N-representability conditions along a potential curve: starting from 4 electrons in 5 orbitals of CuB at 1.83 Å

We compare three geometries.
A. CuB, with its nuclei 1.83 Å apart along z.
B. CuB, with its nuclei 2.50 Å apart along z.
C. CuB, with its nuclei 3.50 Å apart along z.

We keep 4 electrons in 5 atom-centred combinations of RHF/def2-TZVP orbitals, and freeze the other 30. They are 1 = s(B), 2 = s(Cu), 3 = sp(B→Cu), 4 = px(B), 5 = py(B). At C, 3 = p(B→Cu).

H = Σ h_pq E_pq + ½ Σ (pq|rs)(E_pq E_rs − δ_qr E_ps), where E_pq = a_p†a_q + b_p†b_q, and a and b annihilate up and down electrons. Our bounds are for this finite model, defined by these rounded integrals, with h_pq = h_qp, (pq|rs) = (qp|rs) = (rs|pq) and all others zero. All energies are in millihartree. H leaves out the nuclear repulsion and the frozen electrons' energy, which change with the geometry, so only the gaps can be compared between geometries. Each integral is given at A/B/C.
h11 = −1483/−1503/−1492, h22 = −908/−807/−695, h33 = −1532/−1373/−1248, h44 = −1370/−1324/−1267, h55 = −1370/−1324/−1267, h12 = −124/−79/−31, h13 = −146/−113/−62, h23 = −177/−86/−18
(11|11) = 473/474/472, (11|22) = 194/177/150, (11|33) = 401/416/426, (11|44) = 431/446/455, (11|55) = 431/446/455, (22|22) = 311/297/278, (22|33) = 259/224/172, (22|44) = 220/191/153, (22|55) = 220/191/153, (33|33) = 562/495/442, (33|44) = 445/426/410, (33|55) = 445/426/410, (44|44) = 473/479/480, (44|55) = 425/430/430, (55|55) = 473/479/480
(12|12) = 9/3/1, (13|13) = 44/67/83, (14|14) = 79/89/95, (15|15) = 79/89/95, (23|23) = 11/10/5, (24|24) = 4/2/1, (25|25) = 4/2/1, (34|34) = 36/30/24, (35|35) = 36/30/24, (45|45) = 24/25/25
(11|12) = 37/20/6, (11|13) = −28/−28/−18, (11|23) = −4/−10/−14, (22|12) = −17/−8/−3, (22|13) = 28/30/24, (22|23) = 10/9/1, (33|12) = 20/12/4, (33|13) = 57/50/27, (33|23) = 22/5/−9, (44|12) = 26/14/4, (44|13) = 21/16/6, (44|23) = 7/−4/−11, (55|12) = 26/14/4, (55|13) = 21/16/6, (55|23) = 7/−4/−11
(12|13) = −9/−8/−6, (12|23) = 0/1/1, (13|23) = 11/9/5, (14|24) = 9/4/0, (14|34) = 26/19/9, (15|25) = 9/4/0, (15|35) = 26/19/9, (24|34) = 4/0/−1, (25|35) = 4/0/−1

We want one set of conditions that bounds the energy E of the lowest singlet well at all three geometries. Which are needed where? The variational 2-RDM (two-electron reduced density matrix) lower bound, or bootstrap, is a semidefinite program. Its unknowns are the one- and two-body moments (expectation values), and it minimizes ⟨H⟩ under conditions that the true state meets. The moments that it finds, the minimizer, need not be those of any state. They can be taken real, and averaged over spin rotations and the changes of orbitals' signs that leave H unchanged. We start with the sum rules ⟨N⟩ = 4, ⟨E_pq N⟩ = 4⟨E_pq⟩ and ⟨S²⟩ = 0, and with ⟨O†O⟩ ≥ 0 for every O that removes two electrons (the P condition), adds two (Q) or moves one (G). At each step we try further conditions, going on to larger ones, up to a limit, if none gains much. We shortlist them by their results, and from that list keep the cheapest that lowers the largest gap at least nine tenths as much as the best.

For orbital 1, say, α1 = a1†a1, β1 = b1†b1, α1′ = 1 − α1, n1 = E11, m1 = 2 − n1, q1 = n1 − 1, S1 is its spin, and z1, s1 and d1 project on zero, single and double occupation. Numbers are computed in floating point unless they are called proved. Proved bounds are rounded outwards. Unproved energies and gains can be off by 1 in their last digit, as we round them so that they add up. Working uses the printed numbers, an expectation value given without working uses the unrounded moments, and a 0 may be a small number rounded.

The upper bounds come from trial states. Their main configurations are given as the number of electrons in each orbital, with their weights rounded down.
At A, the lowest singlet eigenvector is at −3812.237, with 21100 57.4%, 20200 26.6%, 22000 9.5%, 01120 1.6%, 01102 1.6%, 00220 0.68%.
At B, the lowest singlet eigenvector is at −3516.387, with 21100 66.8%, 20200 18.5%, 22000 8.1%, 01120 1.9%, 01102 1.9%, 11200 0.71%.
At C, the lowest singlet eigenvector is at −3280.941, with 21100 81.5%, 20200 7.2%, 22000 4.8%, 01120 2.4%, 01102 2.4%, 11200 0.54%.

Step 1. P, Q and G leave gaps of 2.945, 3.825 and 4.576.

We look at A. We show a few of the moments, rounded, in units of 10⁻⁴. We mostly pick ones that differ a lot from the trial state's, or that a test below depends on.
moment | meaning | trial state | minimizer
d5 | py(B) doubly occupied | 277 | 345
m1 | holes in s(B) | 1172 | 1396
n4 | electrons in px(B) | 554 | 701
m1q3 | holes in s(B) times excess electrons in sp(B→Cu) | 264 | 59
S3·S5 | spin correlation of sp(B→Cu) and py(B) | 0 | 13
E41² | a pair from s(B) to px(B) | −3150 | −3432
E51² | a pair from s(B) to py(B) | −3150 | −3432
Against the trial state, the minimizer changes the terms of H that move no electrons by +2.16. Among the others, it saves most on moving a pair from s(B) to px(B) (−2.23), then a pair from s(B) to py(B) (−2.23), then an electron from s(B) to sp(B→Cu) (−1.38).

To find the numbered tests, we scan thousands of simple inequalities at the minimizer, and pick a few that it breaks, favouring short ones with a large estimated gain.

(1) The spin of sp(B→Cu) can couple to py(B) only while that holds one electron, and S3·S5 is −¾ in a singlet and ¼ in a triplet. So S3·S5 ≤ ¼ s5.
⟨¼ s5 − S3·S5⟩ = ¼(10) − 13 = −10.5, which is impossible. The trial state gives 0.

We look at B.
moment | meaning | trial state | minimizer
m1 | holes in s(B) | 1193 | 1494
m1q3 | holes in s(B) times excess electrons in sp(B→Cu) | 213 | −253
E41² | a pair from s(B) to px(B) | −3163 | −3572
E51² | a pair from s(B) to py(B) | −3163 | −3572
E21E32 | electrons from s(B) to s(Cu) and from s(Cu) to sp(B→Cu) | −1316 | −692
Against the trial state, the minimizer changes the terms of H that move no electrons by +5.47. Among the others, it saves most on moving a pair from s(B) to px(B) (−3.64), then a pair from s(B) to py(B) (−3.64), then an electron from s(B) to sp(B→Cu) (−2.28).

Erdahl's T2 condition is ⟨O†O + OO†⟩ ≥ 0 for any sum O of products of a creator followed by two annihilators. The three-body terms cancel.
(2) This tests the amplitude for moving two electrons from s(B) to s(Cu) and sp(B→Cu) with the T2 operators u = b1†a2a3, v = b1†a1a2 and w = b2†a1a2, writing (u,v) for ⟨u†v + vu†⟩.
(u,u) = ⟨β1′α2α3 + β1α2′α3′⟩ = ⟨¼ − ¼ q2 − ¼ q3 + ¼ m1q2 + ¼ m1q3 + ¼ q2q3 + ⅓ S1·S2 + ⅓ S1·S3 + ⅓ S2·S3⟩ = 2500 − ¼(−1051) − ¼(967) + ¼(113) + ¼(−253) + ¼(−2715) + ⅓(−29) + ⅓(−28) + ⅓(−5340) = 8.25
(v,v) = ⟨α1β1′α2 + α1′β1α2′⟩ = ⟨½ m1 − z1 + ⅔ S1·S2⟩ = ½(1494) − 699 + ⅔(−29) ≈ 28.7
(w,w) = ⟨α1α2β2′ + α1′α2′β2⟩ = ⟨½ s2 + ⅔ S1·S2⟩ = ½(7267) + ⅔(−29) ≈ 3614
(u,v) = ⟨a3†a1 − a3†a1β1′ − a3†a1α2⟩ = ⟨⅓ E31 − ½ E31m1 − ⅙ E31q2 + ⅙ E21E32⟩ = ⅓(519) − ½(23) − ⅙(−182) + ⅙(−692) = 76.5
(u,w) = ⟨a3†b2†b1a1⟩ = ⟨½ E21E31⟩ = ½(829) = 414.5
(v,w) = ⟨b2†b1α1′ − b2†b1α2⟩ = ⟨−½ E21n2 + ½ E21m1⟩ = −½(224) + ½(129) = −47.5
For O = 7u − 5v − w, (O,O) = 49(8.25) + 25(28.7) + 3614 − 70(76.5) − 14(414.5) + 10(−47.5) ≈ −6897, which is impossible. The trial state gives 354.

We look at C.
moment | meaning | trial state | minimizer
q3 | excess electrons in p(B→Cu) | 310 | −401
s3 | p(B→Cu) singly occupied | 8649 | 7842
z1 | s(B) empty | 562 | 732
E41² | a pair from s(B) to px(B) | −3212 | −3654
E21E32 | electrons from s(B) to s(Cu) and from s(Cu) to p(B→Cu) | −1284 | −367
Against the trial state, the minimizer changes the terms of H that move no electrons by +6.35. Among the others, it saves most on moving a pair from s(B) to px(B) (−4.20), then a pair from s(B) to py(B) (−4.20), then an electron from s(B) to p(B→Cu) (−2.43).

(3) This tests the amplitude for moving an electron from s(B) to p(B→Cu) with the T2 operators u = b1†a1a2, v = b1†a1a3 and w = b1†a2a3.
(u,u) = ⟨α1β1′α2 + α1′β1α2′⟩ = ⟨½ m1 − z1 + ⅔ S1·S2⟩ = −60, which is already impossible
(v,v) = ⟨α1β1′α3 + α1′β1α3′⟩ = ⟨½ m1 − z1 + ⅔ S1·S3⟩ = 95
(w,w) = ⟨β1′α2α3 + β1α2′α3′⟩ = ⟨¼ − ¼ q2 − ¼ q3 + ¼ m1q2 + ¼ m1q3 + ¼ q2q3 + ⅓ S1·S2 + ⅓ S1·S3 + ⅓ S2·S3⟩ = 175
(u,v) = ⟨−a3†a2α1′ + a3†a2β1′⟩ = ⟨⅙ E32m1 − ⅓ E31E12⟩ = −59
(u,w) = ⟨a3†a1 − a3†a1β1′ − a3†a1α2⟩ = ⟨⅓ E31 − ½ E31m1 − ⅙ E31q2 + ⅙ E21E32⟩ = 138
(v,w) = ⟨−a2†a1 + a2†a1β1′ + a2†a1α3⟩ = ⟨−⅓ E21 + ½ E21m1 + ⅙ E21q3 − ⅙ E31E23⟩ = 39
For O = 2u + v − w, (O,O) = 4(−60) + 95 + 175 + 4(−59) − 4(138) − 2(39) = −836, which is impossible. The trial state gives 4.9.

(4) W = 2 S1·S2 − S1·S3 vanishes unless s(B) has an unpaired electron. If only orbital 2 has one too, W ≥ −3/2, and if only 3 has, W ≥ −¼. If both have, W is ¼ in the quartet and −¼ ± ½√7 in the doublets. So, rounding down, W ≥ −(13/8) s1.
⟨(13/8) s1 + 2 S1·S2 − S1·S3⟩ = (13/8)(109) + 2(−171) − 61 ≈ −226, which is impossible. The trial state gives 26.5.

T1 is like T2, but for products of three annihilators. Braces limit O to some orbitals. Three sets in braces give the orbitals for each of O's three factors. We can ask that a few orbitals have a positive reduced density matrix, with only the electron numbers and spins that the other orbitals can complete. Its higher moments are new unknowns, shared with any other condition on those orbitals.
A condition's cost is its number of Lagrange multipliers: one for an equation or inequality, and r(r + 1)/2 for each spin block with r rows, which makes 1000 for P, Q and G. Its gain is the rise in the bound when we add it and solve again.
To search for good orbitals for a type of condition, we estimate the gains of many choices at one geometry, solve with up to three of the most promising, and list the best at that geometry. Other candidates may just take the orbitals of a numbered test. In all we solve with 16 conditions, and list 12.
condition | cost | gain at A | gain at B | gain at C | largest gap
(1) alone | 1 | 0.018 | 0.008 | 0.000 | 4.576
(4) alone | 1 | 0.000 | 0.000 | 0.196 | 4.380
(2) with any coefficients | 6 | 0.497 | 1.273 | 1.459 | 3.117
(3) with any coefficients | 6 | 0.159 | 0.669 | 1.663 | 3.156
density matrix of {3,5} | 15 | 0.018 | 0.008 | 0.000 | 4.576
density matrix of {1,2} | 15 | 0.000 | 0.000 | 0.233 | 4.343
T1 on {2}{1,2}{1,3} | 16 | 0.040 | 0.434 | 0.343 | 4.233
T2 on {1}†{1,3}{2,3} | 34 | 0.159 | 0.685 | 1.679 | 3.140
T2 on {1}†{1,2}{2,3} | 34 | 0.159 | 0.669 | 1.663 | 3.156
T1 on {1,2,3} | 37 | 0.601 | 0.867 | 0.458 | 4.118
(2) for every choice of orbitals | 60 | 0.437 | 1.198 | 0.059 | 4.517
(4) for every choice of orbitals | 60 | 0.042 | 0.066 | 0.242 | 4.334
We keep (2) with any coefficients, and the gaps become 2.448, 2.552 and 3.117.

Step 2. The largest gap is at C.
moment | meaning | trial state | minimizer
d5 | py(B) doubly occupied | 277 | 373
S2·S4 | spin correlation of s(Cu) and px(B) | 0 | −317
S2·S5 | spin correlation of s(Cu) and py(B) | 0 | −317
E41² | a pair from s(B) to px(B) | −3212 | −3526
E51² | a pair from s(B) to py(B) | −3212 | −3526

(5) Let T = S2 + S4 + S5, the spin of s(Cu), px(B) and py(B), and X = s2 − s4 − s5. If just 2 is singly occupied, X = 1 and a spin is left over, so T² ≥ ¾. Otherwise X ≤ 0. So T² ≥ ¾X.
⟨T² − ¾X⟩ = ⟨(3/2) s4 + (3/2) s5 + 2 S2·S4 + 2 S2·S5 + 2 S4·S5⟩ = (3/2)(292) + (3/2)(292) + 2(−317) + 2(−317) + 2(73) = −246, which is impossible. The trial state gives 0.

(6) An odd number of electrons in s(Cu) leaves a net spin. With Y = q2 and T = S2 + 2 S5, Y + 2Tz is odd, so its square is at least 1, and averaging over rotations gives 3Y² + 4T² ≥ 3.
⟨Y²⟩ = ⟨1 − s2⟩ = 10000 − 8764 = 1236
⟨T²⟩ = ⟨¾ s2 + 3 s5 + 4 S2·S5⟩ = ¾(8764) + 3(292) + 4(−317) = 6181
⟨3Y² + 4T² − 3⟩ = 3(1236) + 4(6181) − 30000 = −1568, which is impossible. The trial state gives 0.

Doublet or quartet limits O to that spin.
We solve with 18 conditions, and list 10.
condition | cost | gain at A | gain at B | gain at C | largest gap
(5) alone | 1 | 0.000 | 0.051 | 0.150 | 2.967
density matrix of {2,5} | 15 | 0.000 | 0.010 | 0.009 | 3.108
T1 on {2}{1,3}{2,3} | 16 | 0.000 | 0.009 | 0.270 | 2.847
(6) for every choice of orbitals | 20 | 0.011 | 0.062 | 0.403 | 2.714
T1 on {1,2,3} | 37 | 0.538 | 0.616 | 0.725 | 2.392
T2 on {2,5} | 39 | 0.000 | 0.010 | 0.009 | 3.108
T2 on {1,3} | 39 | 0.000 | 0.000 | 0.078 | 3.039
quartet T2 on {1,2,3} | 45 | 1.240 | 0.594 | 0.669 | 2.448
T2 on {1,3}†{2}{1,3} | 46 | 0.132 | 0.026 | 0.037 | 3.080
T2 on {1,3}†{3}{1,2} | 46 | 0.071 | 0.011 | 0.470 | 2.647
We keep T1 on {1,2,3}, and the gaps become 1.910, 1.936 and 2.392.

Step 3. The largest gap is at C.
moment | meaning | trial state | minimizer
d4 | px(B) doubly occupied | 277 | 354
S2·S4 | spin correlation of s(Cu) and px(B) | 0 | −227
S2·S5 | spin correlation of s(Cu) and py(B) | 0 | −227
E41² | a pair from s(B) to px(B) | −3212 | −3530
E51² | a pair from s(B) to py(B) | −3212 | −3530

(7) An odd number of electrons in s(Cu) leaves a net spin. With Y = q2 and T = S2 + 2 S4, Y + 2Tz is odd, so 3Y² + 4T² ≥ 3.
⟨Y²⟩ = ⟨1 − s2⟩ = 10000 − 8751 = 1249
⟨T²⟩ = ⟨¾ s2 + 3 s4 + 4 S2·S4⟩ = ¾(8751) + 3(209) + 4(−227) ≈ 6282
⟨3Y² + 4T² − 3⟩ = 3(1249) + 4(6282) − 30000 = −1125, which is impossible. The trial state gives 0.

(8) This tests the amplitude for moving a pair from px(B) to py(B) with the T2 operators u = b4†a2a5 and v = b5†a2a4.
(u,u) = ⟨α2β4′α5 + α2′β4α5′⟩ = ⟨¼ n4 + ¼ n5 − ¼ q2n4 + ¼ q2n5 − ¼ n4n5 + ⅓ S2·S4 + ⅓ S2·S5 + ⅓ S4·S5⟩ = ¼(917) + ¼(917) − ¼(−8) + ¼(−8) − ¼(244) + ⅓(−227) + ⅓(−227) + ⅓(52) = 263.5
(v,v) = ⟨α2α4β5′ + α2′α4′β5⟩ = ⟨¼ n4 + ¼ n5 + ¼ q2n4 − ¼ q2n5 − ¼ n4n5 + ⅓ S2·S4 + ⅓ S2·S5 + ⅓ S4·S5⟩ = ¼(917) + ¼(917) + ¼(−8) − ¼(−8) − ¼(244) + ⅓(−227) + ⅓(−227) + ⅓(52) = 263.5
(u,v) = ⟨−a5†b5†b4a4⟩ = ⟨−½ E54²⟩ = −½(690) = −345
For O = u + v, (O,O) = 263.5 + 263.5 + 2(−345) = −163, which is impossible. The trial state gives 0.

We solve with 15 conditions, and list 9.
condition | cost | gain at A | gain at B | gain at C | largest gap
(7) alone | 1 | 0.000 | 0.001 | 0.002 | 2.390
(7) for every choice of orbitals | 20 | 0.002 | 0.002 | 0.296 | 2.096
T1 on {1,5}{4,5}{4,5} | 22 | 0.000 | 0.000 | 0.002 | 2.390
T1 on {1,4,5} | 37 | 0.000 | 0.000 | 0.002 | 2.390
T2 on {1,3} | 39 | 0.000 | 0.000 | 0.017 | 2.375
T2 on {4,5}†{2}{4,5} | 46 | 0.000 | 0.083 | 0.492 | 1.910
density matrix of {1,2,3} | 91 | 1.420 | 1.258 | 0.803 | 1.589
density matrix of {2,4,5} | 91 | 0.000 | 0.083 | 0.492 | 1.910
T1 on {5}{1,2,4}{1,2,3,4} | 141 | 0.175 | 0.013 | 0.013 | 2.379
We keep the density matrix of {1,2,3}, and the gaps become 0.490, 0.678 and 1.589.

Step 4. The largest gap is at C.
moment | meaning | trial state | minimizer
q3 | excess electrons in p(B→Cu) | 310 | −3
S2·S4 | spin correlation of s(Cu) and px(B) | 0 | −122
S2·S5 | spin correlation of s(Cu) and py(B) | 0 | −122
E41² | a pair from s(B) to px(B) | −3212 | −3463
E51² | a pair from s(B) to py(B) | −3212 | −3463

(9) This tests the spins and occupations of s(Cu), px(B) and py(B) with the T2 operators u = b4†a2a4 and v = b5†a2a5.
(u,u) = ⟨α2α4β4′ + α2′α4′β4⟩ = ⟨½ n4 − d4 + ⅔ S2·S4⟩ = ½(780) − 327 + ⅔(−122) ≈ −18.3, which is already impossible
(v,v) = ⟨α2α5β5′ + α2′α5′β5⟩ = ⟨½ n5 − d5 + ⅔ S2·S5⟩ = ½(780) − 327 + ⅔(−122) ≈ −18.3, which is already impossible
(u,v) = ⟨−a4†b5†b4a5⟩ = ⟨⅔ S4·S5⟩ = ⅔(32) ≈ 21.3
For O = u − v, (O,O) = −18.3 + (−18.3) − 2(21.3) ≈ −79, which is impossible. The trial state gives 0.

We solve with 9 conditions, and list 4.
condition | cost | gain at A | gain at B | gain at C | largest gap
(9) with any coefficients | 3 | 0.000 | 0.001 | 0.629 | 0.960
T1 on {1,2,4} | 37 | 0.000 | 0.000 | 0.000 | 1.589
T2 on {4,5}†{2}{4,5} | 46 | 0.000 | 0.093 | 0.976 | 0.613
density matrix of {2,4,5} | 91 | 0.000 | 0.093 | 0.976 | 0.613
We keep T2 on {4,5}†{2}{4,5}, and the gaps become 0.490, 0.585 and 0.613.

Step 5. The largest gap is at C.
moment | meaning | trial state | minimizer
q3 | excess electrons in p(B→Cu) | 310 | 219
m1q3 | holes in s(B) times excess electrons in p(B→Cu) | 101 | −21
q3n4 | excess electrons in p(B→Cu) times electrons in px(B) | 9 | −96
E41² | a pair from s(B) to px(B) | −3212 | −3307
E51² | a pair from s(B) to py(B) | −3212 | −3307

We solve with 14 conditions, and list 7.
condition | cost | gain at A | gain at B | gain at C | largest gap
T1 on {1,4,5} | 37 | 0.000 | 0.000 | 0.000 | 0.613
T2 on {1,2} | 39 | 0.000 | 0.000 | 0.000 | 0.613
T2 on {5}†{2,5}{1,2,3} | 81 | 0.000 | 0.000 | 0.000 | 0.613
T1 on {1,3,4,5} | 220 | 0.000 | 0.034 | 0.003 | 0.610
density matrices of {1,2,4}, {1,4,5}, {2,3,4} and {2,3,5} | 364 | 0.032 | 0.132 | 0.266 | 0.458
quartet T2 on {1,3,4,5}†{1,3,4,5}{2,3,4,5} | 820 | 0.000 | 0.054 | 0.014 | 0.599
all of T1 | 875 | 0.177 | 0.148 | 0.005 | 0.608
We keep the density matrices of {1,2,4}, {1,4,5}, {2,3,4} and {2,3,5}, and the gaps become 0.458, 0.453 and 0.347.

T2′ extends T2 by letting each of its two squares add its own single annihilators, on any of the same orbitals, to O.
The non-parallelity error, the largest gap less the smallest, has gone from 1.631 to 0.111. For comparison, P, Q and G would leave 1.202, 1.911 and 3.494 with all of T1 at a cost of 875, or 0.013, 0.028 and 0.022 with all of T2′ at a cost of 10455.

For the conditions that we kept, the Lagrange multipliers write H as a constant plus terms with nonnegative expectation values (a sum-of-squares certificate, too long to print). Rounding them and the trial states, checking in exact arithmetic and rounding the result outwards proves −3812.696 ≤ E(A) ≤ −3812.237, −3516.840 ≤ E(B) ≤ −3516.386 and −3281.289 ≤ E(C) ≤ −3280.941.
Evaluating the certificate in the trial state shows where the remaining gap at A is, rounded so as to add up: 0.024 in P, 0.288 in Q, 0.071 in G, 0.038 in the density matrix of {1,2,3} and 0.037 in the density matrices of {1,2,4}, {1,4,5}, {2,3,4} and {2,3,5}. The other conditions have under 0.001 each.